Local energies of the spin-(1, ½) Ising two-leg ladder with single-ion anisotropy and a field along x

Each cell n ∈ ℤ has spins aₙ and bₙ of lengths 1 and ½ (ħ = 1), and

H = Σₙ [−aᶻₙaᶻₙ₊₁ − bᶻₙbᶻₙ₊₁ + 0.75 aᶻₙbᶻₙ + (aᶻₙ)² − 0.5 (aˣₙ + bˣₙ)].

Bound the ground-state energy per cell, e, by Barta's inequality with Jastrow functions.

Bounds are rounded outwards (lower ones down, upper ones and ⟨H⟩ up), but values after ≈ are rounded to the nearest. Gaps come from the printed bounds.

No off-diagonal element in the z basis is positive. The ground state is then nonnegative, so for any ψ > 0, e is an average of the local energy Hψ/ψ per cell over configurations, and at least its minimum. For spins of length s and z component m, put ψ = φ Π √binomial(2s, s + m). A step from m to m ± 1 then contributes s ∓ m in place of a square root. A pattern lists the sites in the order a₁, b₁, a₂, … and repeats. In patterns, +, 0 and − are m = 1, 0 and −1.

For φ = 1 the local energy is −0.625 on +↑, −1.375 on +↓, −1 on 0↑, −0.5 on +↑+↓ and −0.6875 on +↓0↓, and a search of all patterns finds nothing lower than −1.375.

For φ = Πₙ u^((aᶻₙ)²), lowering aᶻₙ multiplies φ by u^(−2aᶻₙ + 1); lowering bᶻₙ, by 1 (with the values before the move).

pattern | local energy | at u = 7/5
+↑ | −0.125 − 0.5u⁻¹ | −0.4821
+↓ | −0.875 − 0.5u⁻¹ | −1.2321
0↑ | −0.5 − 0.5u | −1.2000
+↑+↓ | −0.5u⁻¹ | −0.3571
+↓0↓ | −0.1875 − 0.25(u⁻¹ + u) | −0.7161

Each piece of the local energy depends on at most three consecutive spins, so a configuration is a path through overlapping words, and the lowest is a cycle. The table shows a few, including the lowest from a search of them all, the pattern +↓, so e ≥ −69/56 ≈ −1.2321.

For φ = Πₙ u^((aᶻₙ)²) v^(2 (aᶻₙbᶻₙ + bᶻₙaᶻₙ₊₁)), lowering aᶻₙ multiplies φ by u^(−2aᶻₙ + 1) v^(−2bᶻₙ₋₁ − 2bᶻₙ); lowering bᶻₙ, by v^(−2aᶻₙ − 2aᶻₙ₊₁).

pattern | local energy | at u = 16/15, v = 5/6
+↑ | 0.125 − 0.5u⁻¹v⁻² − 0.25v⁻⁴ | −1.0684
+↓ | −0.625 − 0.5u⁻¹v² − 0.25v⁴ | −1.0711
0↑ | −0.5 − 0.25(uv⁻² + uv²) | −1.0692
+↑+↓ | 0.25 − 0.5u⁻¹ − 0.125(v⁻⁴ + v⁴) | −0.5382

With words of three spins, the search finds no cycle below the pattern +↓, so e ≥ −1.0711.

A matrix-product state of bond dimension 16 gives e ≤ −0.7557. Each row below optimizes one factor for every product of z components of its type and of even degree. Distances count places in the order above. The factors printed above were simplified, so a row of the same type can do better. A gap is the distance to −0.7557 as a fraction of that bound's depth below the infinite-temperature energy of 2/3.

products | factors | e ≥ | gap | some lowest patterns | ⟨H⟩ in ψ | time
one site | 1 | −1.222 | 33% | +↓, 0↓ | −0.042 | 0.01 s
pairs, distance ≤ 1 | 3 | −1.071 | 22% | +↑, +↓, 0↑ | −0.278 | 0.01 s
pairs, distance ≤ 2 | 5 | −0.784 | 2.0% | +↓, 0↑, 0↓ | −0.651 | 0.03 s
pairs, distance ≤ 3 | 7 | −0.784 | 2.0% | +↓, 0↑, 0↓ | −0.666 | 0.08 s
pairs, distance ≤ 4 | 9 | −0.770 | 1.0% | +↓, 0↑, 0↓ | −0.711 | 0.2 s
pairs, distance ≤ 5 | 11 | −0.770 | 1.0% | +↓, 0↑, 0↓ | not computed | 0.5 s
degree ≤ 4, distance ≤ 2 | 9 | −0.776 | 1.4% | +↓, 0↑, 0↓ | −0.664 | 0.03 s
degree ≤ 4, distance ≤ 3 | 19 | −0.772 | 1.1% | +↑, +↓, 0↑ | −0.702 | 0.1 s

So local energies and that state give −0.770 ≤ e ≤ −0.7557. The lower bound comes from the optimized factors of the row “pairs, distance ≤ 4”, by a separate certificate that is not printed. For comparison, locally translation-invariant density matrices on five spins give e ≥ −0.7586 (0.2 s), a gap of 0.0029, which is 4.9 times narrower than the 0.0143 of local energies. Altogether, with those density matrices, −0.7586 ≤ e ≤ −0.7557.